Which solvable potential comes closest to a hypernuclear Woods–Saxon well?

In the continuum in three dimensions, H = −18∇² + V(r), in MeV and fm, with V(r) = −28/(1 + e^((r − 6.25)/0.625)). With n radial nodes, bound the levels (n = 0, ℓ = 3) and (n = 0, ℓ = 4) by pointwise comparison with solvable potentials. Errors, in brackets, are relative to the binding energy.

Bounds are rounded outwards (lower ones down, upper ones up). Errors and the gap come from the printed numbers.

Let U be V plus the centrifugal term. If U − W ≥ c everywhere, min–max puts each level above c plus W's level, and U − W ≤ c puts it below. Each c is proved in interval arithmetic, for rounded parameters. Only some of the forms tried are listed. On each side the last is the best, leaving aside any that barely improves on a simpler one. Errors are measured from the middle of the node count's interval.

For n = 0, ℓ = 3, U = −28/(1 + e^((r − 6.25)/0.625)) + 216/r², and a validated node count gives −8.224 < E < −8.223.
- The Coulomb form, W = 18[s(s − 1)/r² − b/r], has the level 18[−b²/(2n + 2s)²]. With s = 4 and b = 6.49: W = 216/r² − 116.82/r and U − W ≥ −1.299, tightest at r ≈ 5.0. Adding 18[−(6.49/8)²] ≈ −11.846 gives E ≥ −13.15 (60%).
- The Morse form, W = 18[α²b²(e^(−2α(r − s)) − 2e^(−α(r − s)))], has the level 18[−α²(b − n − ½)²] if b > n + ½, on the whole line, which only lowers it. With α = 0.38, s = 4.51 and b = 2.52: W = 16.50595968[e^(−0.76(r − 4.51)) − 2e^(−0.38(r − 4.51))] and U − W ≥ −0.019, tightest at r ≈ 5.1 and ∞. Adding 18[−(0.38·2.02)²] ≈ −10.606 gives E ≥ −10.63 (29%).
- From below, the search found no gain from moving s away from 4 in the Coulomb form.
- Kratzer, with s = 12.2 and b = 59.4: W = 2459.52/r² − 1069.2/r and U − W ≤ 100.524, tightest at r ≈ 4.4 and 6.9. Adding 18[−(59.4/24.4)²] ≈ −106.676 gives E ≤ −6.15 (25%).
- The pseudoharmonic form, W = 18[s(s − 1)/r² + b²r²], has the level 18[b(4n + 2s + 1)]. With s = 5.42 and b = 0.227: W = 431.2152/r² + 0.927522r² and U − W ≤ −55.512, tightest at r ≈ 4.1 and 6.6. Adding 18[0.227·11.84] ≈ 48.378 gives E ≤ −7.13 (13%).
- The trigonometric Rosen–Morse form, W = 18[s(s − 1)α²/sin²(αr) − bα cot(αr)], has the level 18[−b²/(2n + 2s)² + α²(n + s)²] inside a wall at π/α. With α = 0.31, s = 4.78 and b = 1.09: W = 31.25471832/sin²(0.31r) − 6.0822 cot(0.31r) and U − W ≤ −46.575, tightest at r ≈ 3.9 and 6.1. Adding 18[1.4818² − (1.09/9.56)²] ≈ 39.289 gives E ≤ −7.28 (11%).
The gap is 41%. This is how far the two best curves lie from U:
r | 2.8 | 3.8 | 5 | 6.1 | 7.5
probability inside r | 2% | 14% | 52% | 84% | 98%
Morse, below | 2.36 | 2.44 | 0.03 | 3.26 | 9.42
trigonometric Rosen–Morse, above | 2.29 | 0.02 | 0.59 | 0.0008 | 17.48

For n = 0, ℓ = 4, U = −28/(1 + e^((r − 6.25)/0.625)) + 360/r², and a validated node count gives −2.087 < E < −2.086.
- Morse, with α = 0.46, s = 4.79 and b = 1.67: W = 10.62236232[e^(−0.92(r − 4.79)) − 2e^(−0.46(r − 4.79))] and U − W ≥ −0.003, tightest at r ≈ 1.9, 5.3 and ∞. Adding 18[−(0.46·1.17)²] ≈ −5.214 gives E ≥ −5.22 (150%).
- Trigonometric Rosen–Morse, with α = 0.25, s = 7.17 and b = 7.14: W = 49.7687625/sin²(0.25r) − 32.13 cot(0.25r) and U − W ≤ −54.272, tightest at r ≈ 4.2 and 6.3. Adding 18[1.7925² − (7.14/14.34)²] ≈ 53.373 gives E ≤ −0.89 (57%).
- The Pöschl–Teller form, W = 18[α²s(s − 1)/sinh²(αr) − α²b(b + 1) sech²(αr)], has the level 18[−α²(b − s − 2n)²] if b > s + 2n. With α = 0.059, s = 6.66 and b = 74.3: W = 2.3619309048/sinh²(0.059r) − 350.55835182 sech²(0.059r) and U − W ≤ 285.668, tightest at r ≈ 4.3 and 6.5. Adding 18[−(0.059·67.64)²] ≈ −286.671 gives E ≤ −1.00 (52%).

By these comparisons, the step from (n = 0, ℓ = 3) up to (n = 0, ℓ = 4) is between 2.0 and 9.7.